Proving the ground-state spin of a ligand-bridged chain of ions of spin 1/2, 3/2 and 1/2, with an extra electron as the hopping varies

The cluster has seven orbitals and 10 electrons, with model parameters in eV:
- ions A and C: orbital d₁ at ε = 1; U = 4
- ligands L and M: orbital p at ε = 0; no interaction
- ion B: orbitals d₁, d₂ and d₃ at ε = −4.6; U = 4, J = 0.6
Each atom has Σ εᵢnᵢ + U Σ nᵢ↑nᵢ↓, plus Kanamori's (U − 5J/2)nᵢnⱼ − 2J Sᵢ·Sⱼ + J(c†ᵢ↑c†ᵢ↓cⱼ↓cⱼ↑ + h.c.) for each pair of its orbitals. The hopping −t Σσ (c†ᵢσ cⱼσ + h.c.) has t = 0.6 for A(d₁)–L(p), B(d₁)–L(p), B(d₁)–M(p) and C(d₁)–M(p).

Let H(λ) be this Hamiltonian with every hopping multiplied by λ. E(S) is the finite model's lowest energy with 10 electrons and total spin S. Which spin is lowest at each point of 1.2 ≤ λ ≤ 2.4?

Lower bounds are rounded down, intervals where the spin is proved are rounded inwards, and those that contain a crossing outwards. Percentages come from the printed intervals.

Values on a grid prove nothing in between, but each E is a minimum of functions linear in λ, and so is concave. It therefore lies above the chord through any two lower bounds, between their points, and below the straight line ⟨H(λ)⟩ of any one trial state, whose slope is that state's hopping energy per unit λ. The lower bounds below come from verified Cholesky factorizations (the numbers of multiplets are 196 for S = 0 and 35 for S = 2; 0.3 s in all), and the lines from the lowest state at each point, rounded upwards.

λ | E(0) ≥ | line above E(0) | E(2) ≥ | line above E(2) | other spins ≥
1.2 | −0.5638 | 0.1884 − 0.6267λ | −0.5954 | 0.1606 − 0.6299λ | −0.5820
1.5 | −0.7790 | 0.4367 − 0.8104λ | −0.8033 | 0.3264 − 0.753λ | −0.7913
1.7 | −0.9540 | 0.6438 − 0.9397λ | −0.9614 | 0.4436 − 0.8264λ | −0.9546
1.8 | −1.0512 | 0.7595 − 1.0059λ | −1.0457 | 0.5034 − 0.8605λ | −1.0431
2 | −1.2658 | 1.0132 − 1.1394λ | −1.2243 | 0.6238 − 0.924λ | −1.2338
2.4 | −1.7741 | 1.5834 − 1.3988λ | −1.6165 | 0.8639 − 1.0334λ | −1.6994

The lines above E(0) from λ = 2 and 2.4 meet at λ ≈ 2.19815, at a height of −1.4914. The nearest rival chord, under the other spins, is at −1.4644 there and clears both ends too, so S = 0 on that whole interval. Between λ = 1.7 and 1.8, the chord under E(0) minus the line 0.4436 − 0.8264λ above E(2) goes from 0.00728 to −0.00728, which gives S = 2 from 1.7 up to 1.75. Between λ = 1.8 and 1.7, the chord under E(2) minus the line 0.7595 − 1.0059λ above E(0) goes from 0.00542 to −0.01087, which gives S = 0 from 1.8 down to 1.77. The points were chosen one at a time, each near the middle of a long stretch that was still open. Using every interval's chords and the lines from its two ends, they decide this much:

point added | proved | share of the range left open
1.2 and 2.4 | S = 2 on (1.2, 1.24); S = 0 on (2.25, 2.4) | 84%
1.5 | S = 2 on (1.2, 1.54); S = 0 on (2.21, 2.4) | 56%
2 | S = 2 on (1.2, 1.58); S = 0 on (1.88, 2.4) | 25%
1.8 | S = 2 on (1.2, 1.63); S = 0 on (1.78, 2.4) | 13%
1.7 | S = 2 on (1.2, 1.75); S = 0 on (1.77, 2.4) | 1.7%

The quintet and the singlet cross somewhere in 1.75 ≤ λ ≤ 1.77. At λ = 1.8 their lines' slopes are −0.8605 and −1.0059, so raising λ favours the singlet.